Bounds on ground-state correlations in the t–J model on the two-leg ladder with flux π at n = 3/4

Spin-½ electrons move on an infinite one-dimensional lattice with sites A and B in each cell, and the operators c are projected so that no site is doubly occupied. Each cell's bonds, with the far end's cell offset in brackets, are of two types:
  α: A–A(1), with t = 1, J = 0.5; B–B(1), with t = −1, J = 0.5
  β (rungs): A–B, with t = 0.7, J = 0.24
Each site has three bonds.

  H = Σ_bonds [−t T_ij + J(S_i·S_j − (1/4) n_i n_j)],

with T_ij = Σ_σ (c†_iσ c_jσ + h.c.), n_i = n_i↑ + n_i↓ and S_i the spin at i. There are n = 3/4 electrons per site, or 3/2 per cell, and e is the ground-state energy per site. What can be proved about ⟨n(A0) n(B0)⟩ and ⟨T(A0,A1)⟩ and about other local means, in any ground state averaged over the translations and point symmetries of H? Sites are named by position, so B1 is site B of cell 1.

Bounds and proved ranges are rounded outwards (lower ends down, upper ends up), and a tiny safety margin can shift even round values. Percentages and ratios come from the printed numbers.

Averaging also over spin rotations changes none of the means bounded here. The state's expectation values (moments) have the given density, and obey four more kinds of constraint. Minimizing and maximizing a mean over all symmetric moments that do so is a semidefinite program, whose dual certifies the range. Symmetries may change signs of c, so within a type a hopping on a bond of opposite t counts with a minus sign.

Positivity: ⟨O†O⟩ ≥ 0 for every O on one bond, and for all linear combinations of the following. Operators are taken from windows: those of radius 0 to 4, counted in bonds, around the sites A0 A1 hold 2, 6, 10, 14 and 18 sites. The largest supplies c_i. That of radius 2 supplies S_i; n_i; c†_i c_j; c_i c_j; ñ_i c_j; S_i c_j; S_i S_j; S_i c_l. Here a pair i, j is a bond; l is two bonds from i; ñ_i = n_i − 2/3. Adjoints and all spin components are included. Positivity is also imposed for all O on the sites A0 B0 A1 B1. These involve 740 moments and give e ≥ −0.7630.

Energy: a ground state lies below every trial state. Uncorrelated sites, filled at random, have energy −279/3200. A Fermi sea with one fixed spin direction on each site in a quadrupled cell (a net spin of 0.12 per site, densities that differ by up to 0.55 on equivalent sites) gives e ≤ −0.5141. Matrix-product states of bond dimension 16, 40 and 100 give e ≤ −0.6924, −0.7030 and −0.7060. So the moments' energy is held below −0.7060.

Stationarity: ⟨[H, O]⟩ = 0 for every number-conserving O. A search among O of low degree gave six independent equations with no new moments, raising the bound to −0.7627.

Stability: the state is a ground state of H − μN for some chemical potential μ, so ⟨O†[H − μN, O]⟩ ≥ 0. This is imposed for linear combinations of one-site operators from the window of radius 2. Since μ is unknown, they have to conserve N. For Hermitian O it is the sum rule ⟨[O, [H, O]]⟩ ≥ 0:
  O = n(A0) gives 0.7⟨T(A0,B0)⟩ + 2⟨T(A0,A1)⟩ ≥ 0;
  O = Sᶻ(A0) gives 0.175⟨T(A0,B0)⟩ − 0.16⟨S(A0)·S(B0)⟩ + 0.5⟨T(A0,A1)⟩ − (2/3)⟨S(A0)·S(A1)⟩ ≥ 0.

The table has the proved ranges as constraints are added, and then as some are weakened again.
constraints | ⟨n(A0) n(B0)⟩ | ⟨T(A0,A1)⟩ | seconds
single bonds and energy | 0.499 to 0.751 | 0.127 to 0.501 | <0.1
positivity and energy | 0.499 to 0.629 | 0.315 to 0.477 | 6
+ stationarity | 0.499 to 0.625 | 0.317 to 0.476 | 6
+ stability | 0.499 to 0.625 | 0.317 to 0.476 | 6
all four, with the mean-field ceiling −0.5141 | 0.499 to 0.715 | 0.083 to 0.478 | 6
no energy ceiling | 0.499 to 0.751 | −0.001 to 0.478 | 4
no energy ceiling and no stability | 0.499 to 0.751 | −0.478 to 0.478 | 5
For ⟨n(A0) n(B0)⟩, stationarity narrows the range by 3.1%. With no ceiling it is 2.0 times as wide. For ⟨T(A0,A1)⟩, stationarity narrows the range by 1.9%. With no ceiling it is 3.0 times as wide, and there stability cuts 50% of the range.

With all constraints, the proved ranges are these, beside uncertified values.
mean | bonds apart | proved range | best trial state | mean field
⟨T(A0,A1)⟩ | 1 | 0.317 to 0.476 | 0.401 | 0.313
⟨T(A0,B0)⟩ | 1 | 0.059 to 0.494 | 0.324 | 0.227
⟨T(A0,A2)⟩ | 2 | −0.121 to 0.321 | 0.148 | −0.090
⟨T(A0,B2)⟩ | 3 | −0.249 to 0.248 | −0.012 | 0.000
⟨S(A0)·S(B0)⟩ | 1 | −0.301 to 0.114 | −0.039 | −0.070
⟨S(A0)·S(A1)⟩ | 1 | −0.288 to −0.062 | −0.210 | −0.065
⟨S(A0)·S(A2)⟩ | 2 | −0.249 to 0.142 | −0.025 | 0.016
⟨S(A0)·S(B1)⟩ | 2 | −0.223 to 0.122 | −0.026 | 0.083
⟨S(A0)·S(A3)⟩ | 3 | −0.380 to 0.250 | 0.025 | −0.053
⟨S(A0)·S(B2)⟩ | 3 | −0.333 to 0.250 | 0.008 | −0.042
⟨n(A0) n(B0)⟩ | 1 | 0.499 to 0.625 | 0.538 | 0.552
⟨n(A0) n(A1)⟩ | 1 | 0.499 to 0.571 | 0.526 | 0.513
⟨n(A0) n(A2)⟩ | 2 | 0.473 to 0.636 | 0.548 | 0.516
⟨n(A0) n(B1)⟩ | 2 | 0.501 to 0.627 | 0.552 | 0.559
⟨n(A0) n(A3)⟩ | 3 | 0.460 to 0.662 | 0.559 | 0.562
⟨n(A0) n(B2)⟩ | 3 | 0.477 to 0.648 | 0.560 | 0.546

The sign of the spin correlation is antiferromagnetic for ⟨S(A0)·S(A1)⟩, and left open for ⟨S(A0)·S(B0)⟩, ⟨S(A0)·S(A2)⟩, ⟨S(A0)·S(B1)⟩, ⟨S(A0)·S(A3)⟩ and ⟨S(A0)·S(B2)⟩. The ranges exclude the mean-field value of ⟨T(A0,A1)⟩. The energy itself is known to 9.2% of the 0.6188 gained over the uncorrelated sites: −0.7627 ≤ e ≤ −0.7060.